Magnetization steps of spins 1/2 on a polyhedron of 10 triangles and 5 quadrilaterals

All 12 sites have spin s = 1/2. H = Σ J Sᵢ·Sⱼ over 25 bonds:
J = 1 on the path 1–2–…–12, 1–6, 1–8, 2–4, 2–8, 2–9, 3–6, 4–9, 4–10, 5–10, 6–12, 7–11, 8–11, 9–11, 10–12
Bound the lowest energy E(S) of each total spin. With M the total Sᶻ, which M are provably the ground state's in H − hM?

Bounds on E(S) are rounded outwards (lower ones down, upper ones up), and the largest ε is rounded up. Gaps, steps and percentages come from the printed numbers.

The polarized state has E(6) = 25×0.25 = 6.25. A magnon Σ uᵢS⁻ᵢ lowers this by ε if εuᵢ = Σⱼ J sⱼ(uᵢ − uⱼ). Here Σⱼ J sⱼ is 1.5 on {1,3,5,7,12} and 2.5 on {2,4,6,8,9,10,11}, which leads to ε(ε − 3)(ε² − 5ε + 5)(ε⁴ − (17/2)ε³ + (101/4)ε² − (245/8)ε + 205/16)² = 0. The largest ε is the top root of ε² − 5ε + 5, just under 3.6181. Magnons are bosons whose hard cores and SᶻSᶻ repulsion (J > 0) only raise the energy, so E(6 − k) ≥ 6.25 − 3.6181k, and ε is the saturation field.

For S = 3, split H − 3.75M into solvable pieces, whose minima add up to a lower bound. S(A) sums the spins on the sites A, and a ⊗ b → c gives the sizes of two spins and of their sum. M′ is a piece's own M:
  0.5 S₂·S(1,3) − 0.75M′ is least at 1/2 ⊗ 1 → 1/2: 0.5×(−1) − 0.75×(1/2) = −0.875; likewise S₄·S(3,5), S₈·S(1,7), S₁₀·S(5,12) and S₁₁·S(7,12)
  0.5 S₆·S(1,3) − 0.75M′ is least at 1/2 ⊗ 1 → 1/2: 0.5×(−1) − 0.75×(1/2) = −0.875; likewise S₆·S(1,7), S₆·S(3,5), S₆·S(5,12) and S₆·S(7,12)
  0.25 S(1,2,8)² − 0.75M′ is least at spin 1/2: 0.25×0.75 − 0.75×(1/2) = −0.1875; likewise S(2,3,4)², S(4,5,10)², S(7,8,11)² and S(10,11,12)²
  0.25 S(2,4,9)² − 0.75M′ is least at spin 1/2: 0.25×0.75 − 0.75×(1/2) = −0.1875; likewise S(2,8,9)², S(4,9,10)², S(8,9,11)² and S(9,10,11)²
Bonds in several pieces get their full J: 2×0.5 = 1 on 1–2, 1–6, 2–4, 2–9 (and bonds equivalent by symmetry). The pieces' fields total 5×0.75 = 3.75 on every site. Subtract the squares' s(s+1) terms, 5.625. The sum is −5×0.875 − 5×0.875 − 5×0.1875 − 5×0.1875 − 5.625 = −16.25, so at M = S, E(S) ≥ −16.25 + 3.75S.

A moment bound minimizes ⟨H⟩ requiring only ⟨O†O⟩ ≥ 0 for spin polynomials O of a given degree (at degree 3, scalars and vectors on connected sites), and that S² acts as S(S+1) in the moments used. From degree 2 it also uses two facts about a sector's lowest state: ⟨[H, Sᵢ·Sⱼ×Sₖ]⟩ = 0, and ⟨[O, [H, O]]⟩ ≥ 0 for O = Σ c Sᵢ·Sⱼ. At S = 3 the sizes are 12 (<0.1 s), 183 (0.2 s) and 1116 (2 s) moments. Certified bounds on E(S), with the pieces retuned for each S:
S | multiplets | magnons ≥ | pieces ≥ | degree 1 ≥ | degree 2 ≥ | degree 3 ≥ | trial ≤
5 | 11 | 2.631 | 2.500 | −3.865 | 2.600 | 2.631 | 2.632
4 | 54 | −0.987 | −1.250 | −6.691 | −0.681 | −0.550 | −0.537
3 | 154 | −4.605 | −5.000 | −8.951 | −3.274 | −3.168 | −3.081
2 | 275 | −8.223 | −7.250 | −10.569 | −5.107 | −4.983 | −4.908
1 | 297 | −11.841 | −7.250 | −11.422 | −6.129 | −5.966 | −5.865
0 | 132 | −15.459 | −7.250 | −11.251 | −6.478 | −6.430 | −6.425

Relative to the spectrum's width, about 6.25 + 6.425 = 12.675, the worst gaps to the trial energies are 71% for magnons (at S = 0), 18% for pieces (at S = 2), 51% for degree 1 (at S = 5), 2.1% for degree 2 (at S = 1) and 0.80% for degree 3 (at S = 1).

M = S is lowest wherever its trial energy − hS is below the lower bound − hS′ of every other spin S′. That proves these steps below saturation:
  M = 0 between h = 0 and −5.966 + 6.425 = 0.459
  M = 1 between h = −5.865 + 6.43 = 0.565 and −4.983 + 5.865 = 0.882
  M = 2 between h = −4.908 + 5.966 = 1.058 and −3.168 + 4.908 = 1.74
  M = 3 between h = −3.081 + 4.983 = 1.902 and −0.55 + 3.081 = 2.531
  M = 4 between h = −0.537 + 3.168 = 2.631 and 2.631 + 0.537 = 3.168
  M = 5 between h = 2.632 + 0.55 = 3.182 and 6.25 − 2.632 = 3.618
The widest of these, at 1/3 of the full M, spans 19% of the saturation field.